Is there a gap in a chain of 3 species with biased exchange?

Each site of an infinite chain has the states |0⟩, |1⟩, |2⟩, and H = Σhᵢ, where hᵢ acts on 2 consecutive sites as P₁ + P₂ + (1/2)P₃, with orthogonal projectors on
P₁: |01⟩ − 2|10⟩
P₂: 2|02⟩ − 3|20⟩
P₃: the span of |11⟩, |22⟩
Bound Δ, the infimum of the positive spectrum over all finite defects and domain walls between zero-energy states.

All bounds are rounded outwards (lower ones down, upper ones up). The percentage after “at least” comes from the printed bounds, and is rounded down.

The moves conserve the counts N(1) and N(2). Up to period 3, the repeating patterns on which no term acts are 0 and 12.

Upper bounds. H maps a finite defect in such patterns only to other shapes and positions of it, and any positive level among these is at least Δ (z is the Bloch phase per step, tried at ±1). A search of hundreds of defects for low levels gave these examples:
- …000 1 000… only hops, in steps of 1. On it 5H = 5 − 2z − 2z⁻¹. At z = 1 this is 1/5.
- …1212 0 1212… and …2121 0 2121… form a closed class, which travels in steps of 2. On it 65H = [[58,−30−26z⁻¹], [−30−26z,72]]. At z = 1 the lowest level is (65 − 7√65)/65 ≤ 0.1318.
- …000 2 000… only hops, in steps of 1. On it 13H = 13 − 6z − 6z⁻¹. At z = 1 this is 1/13.

On 3 sites, h₁+h₂ splits the strings on which it acts into connected classes:
001 010 100: [[1,−2,0], [−2,5,−2], [0,−2,4]]/5, eigenvalues 0, 3/5, 7/5
002 020 200: [[4,−6,0], [−6,13,−6], [0,−6,9]]/13, eigenvalues 0, 7/13, 19/13
011 101 110: [[7,−4,0], [−4,10,−4], [0,−4,13]]/10, characteristic polynomial (x − 1)(100x² − 200x + 59), eigenvalues (10 − √41)/10, 1, (10 + √41)/10
012 102 120: [[13,−26,0], [−26,72,−30], [0,−30,45]]/65, characteristic polynomial x(65x² − 130x + 49), eigenvalues 0, (65 − 4√65)/65, (65 + 4√65)/65
021 201 210: [[20,−30,0], [−30,58,−26], [0,−26,52]]/65, characteristic polynomial x(65x² − 130x + 56), eigenvalues 0, (65 − 3√65)/65, (65 + 3√65)/65
022 202 220: [[21,−12,0], [−12,26,−12], [0,−12,31]]/26, characteristic polynomial (x − 1)(676x² − 1352x + 363), eigenvalues (26 − √313)/26, 1, (26 + √313)/26
111 (and 1 more with this spectrum): 1
112 (and 3 more with this spectrum): 1/2

Lower bounds. Let εₘ be the least nonzero level of m consecutive terms with open ends. Terms more than 1 apart commute, so their products are ≥ 0, and ‖h‖ ≤ 1. Squaring the block and adding its translates, as Knabe did, then gives Δ ≥ (mεₘ − 1)/(m − 1), which no length below makes positive. Gosset and Mozgunov's weights j(m + 1 − j) on the terms give (ε₇ − 1/12) at m = 7. A semidefinite program also finds a γ for which H² − γH splits into positive m-term pieces and positive distant products, so Δ ≥ γ.
m | largest matrix | εₘ ≥ | in the class of | Gosset–Mozgunov | unknowns in the program | γ | seconds
2 | 3 | 0.3195 | 022 | none | 4 | 0.0769230 | 0.04
3 | 6 | 0.2351 | 0022 | none | – | not run | 0.01
4 | 10 | 0.1886 | 00022 | none | – | not run | 0.03
5 | 20 | 0.1601 | 000022 | 0.0188 | – | not run | 0.1
6 | 35 | 0.1413 | 0000022 | 0.0354 | – | not run | 0.2
7 | 70 | 0.1283 | 00000022 | 0.0449 | – | not run | 0.6

A short certificate, checked exactly, is M = {h₁,h₂} + ΣᵢΣ_P aᵢ(P) g(P) Pᵢ ≥ 0, where h = Σg(P) P:
projector | g | a₁, a₂ | g − Σa
P₁ | 1 | 3/5, 21/65 | 1/13
P₂ | 1 | 6/13, 6/13 | 1/13
P₃ | 1/2 | 0, 11/26 | 1/13
The anticommutators have total weight 1 at distance 1, as in H², and farther terms commute and have products ≥ 0. So the translates of M add up to at most H² − (1/13)H, and Δ ≥ 1/13. On each class of connected states on which a term acts, M is
001 010 100: [[21,−68,52], [−68,227,−182], [52,−182,156]]/325, characteristic polynomial x(8125x² − 10100x + 231), eigenvalues 0, 0.0233, 1.22
002 020 200: [[24,−60,36], [−60,150,−90], [36,−90,54]]/169, eigenvalues 0 (×2), 228/169
011 101 110: [[691,−676,208], [−676,1124,−844], [208,−844,1376]]/1300, eigenvalues 0.0574, 0.603, 1.79
012 102 120: [[507,−1534,780], [−1534,4708,−2460], [780,−2460,1350]]/4225, characteristic polynomial x(4225x² − 6565x + 98), eigenvalues 0, 0.0151, 1.54
021 201 210: [[600,−1290,780], [−1290,2793,−1716], [780,−1716,1092]]/4225, characteristic polynomial x(54925x² − 58305x + 504), eigenvalues 0, 0.00872, 1.05
022 202 220: [[447,−396,144], [−396,600,−516], [144,−516,684]]/676, eigenvalues 0.0100, 0.590, 1.96
111 (and 1 more with this spectrum): 37/52
112 (and 1 more with this spectrum): 0
122 (and 1 more with this spectrum): 11/52

The certificate meets the last defect's level, so Δ = 1/13 exactly. The level ε₇ exceeds Δ by at least 66%.